Casimir bounds for Ni₅Fe as a 6-site fragment of the square lattice

Sites 1, 2, 3, 4, 6 are Ni²⁺ (s = 1); site 5 is Fe³⁺ (s = 5/2). H = Σ J Sᵢ·Sⱼ over 6 bonds (model values, cm⁻¹):
J = 20 on 3–5, 5–6
J = 8 on 1–2, 1–3, 2–4, 3–4
Bound E₀, the lowest of its 1458 energies, by splitting H into solvable pieces.

Bounds are rounded outwards (lower ones down, upper ones up). Gaps, the slack and its shares come from the printed numbers.

If H is a sum of pieces, E₀ is at least the sum of their lowest eigenvalues. S(A) sums the spins on the sites A, so S(A)² = Σ s(s+1) + 2Σ Sᵢ·Sⱼ. Two such spins of sizes a and b, coupled to c (written a ⊗ b → c), have S(A)·S(B) = [c(c+1) − a(a+1) − b(b+1)]/2. Images are under (1 4).

Minimizing each bond, E₀ ≥ −4×8×1×(1 + 1) − 2×20×1×(5/2 + 1) = −204. That would need S₃·S(1,4,5) = −2×2 − 3.5 = −7.5, below its minimum −5.5.

A star is a site with some of its neighbours. A linear program shares the couplings among stars:
  8 S₃·S(1,4,5) ≥ −8×1×(9/2 + 1) = −44
  8 S₂·S(1,4) ≥ −8×1×(2 + 1) = −24
  12 S₅·S(3,6) ≥ −12×2×(5/2 + 1) = −84
  8 S₅·S₆ ≥ −8×1×(5/2 + 1) = −28
Pairs in several pieces get their full J: 12 + 8 = 20 on 3–5, 5–6. So E₀ ≥ −44 − 24 − 84 − 28 = −180. Bicliques such as S(1,4)·S(2,3) gain nothing.

Any state's mean energy bounds E₀ from above. A collinear state with 2, 3, 6 down satisfies every bond and gives −2×50 − 4×8 = −132. In a coupled state Sᵢ acts as gᵢS(A) (projection theorem), with g = 1 at first. Joining A to B adds the energy K times the product S(A)·S(B), where K = Σ J gᵢgⱼ over the bonds between them:
  Align S(1,4) to 2: g = 1/2.
  S₅ with S₆, 5/2 ⊗ 1 → 3/2: product (3.75 − 8.75 − 2)/2 = −3.5, K = 20, energy −70; g scales by (8.75 − 3.5)/3.75 = 7/5 and −2/5.
  S(1,4) with S₂, 2 ⊗ 1 → 1: product (2 − 6 − 2)/2 = −3, K = 2×8×(1/2) = 8, energy −24; g scales by (6 − 3)/2 = 3/2 and −1/2.
  S(1,2,4) with S(5,6), 1 ⊗ 3/2 → 5/2: product (8.75 − 2 − 3.75)/2 = 1.5, K = 0, energy 0; g scales by (2 + 1.5)/8.75 = 2/5 and 3/5.
  S(1,2,4,5,6) with S₃, 5/2 ⊗ 1 → 3/2: product (3.75 − 8.75 − 2)/2 = −3.5, K = 2×8×(3/10) + 20×(21/25) = 21.6, energy −75.6.
So E₀ ≤ −70 − 24 − 75.6 = −169.6, with S = 3/2.

method | certified E₀ | relative gap to −173.78
6 bonds | ≥ −204.00 | 17%
+ 8 stars | ≥ −180.00 | 3.6%
+ 1 biclique | ≥ −180.00 | 3.6%
+ mixtures of S(A)², S(B)², S(A)·S(B) (<0.1 s) | ≥ −180.00 | 3.6%
SDP, ⟨O†O⟩ ≥ 0 for O linear in the spins (11 moments, <0.1 s) | ≥ −231.34 | 33%
SDP, O quadratic (87 moments, <0.1 s) | ≥ −174.04 | 0.15%
collinear | ≤ −132.00 | 24%
coupled | ≤ −169.60 | 2.4%
diagonalization (blocks ≤ 51, <0.1 s) | −173.79 to −173.78 | 0

Uncertified ⟨Sᵢ·Sⱼ⟩, averaged over images, in the ground state (coupled state in brackets): −1.47 (−1.50) on 1–2, −0.88 (−1.05) on 1–3, −3.33 (−2.94) on 3–5, −3.48 (−3.50) on 5–6. The last split's slack, −173.78 + 180 = 6.22, divides among its pieces by how far their means in that state (from unrounded correlations) exceed their minima:
piece | mean | minimum | share with images
8 S₃·S(1,4,5) | −40.69 | −44 | 53%
12 S₅·S(3,6) | −81.74 | −84 | 36%
8 S₂·S(1,4) | −23.51 | −24 | 8%
8 S₅·S₆ | −27.85 | −28 | 2%
Rounding makes the shares total 99%.

Diagonalization finds S = 3/2 for the ground state. It puts other total spins, led by 1/2, above −160.91, so at least 12.87 cm⁻¹ higher.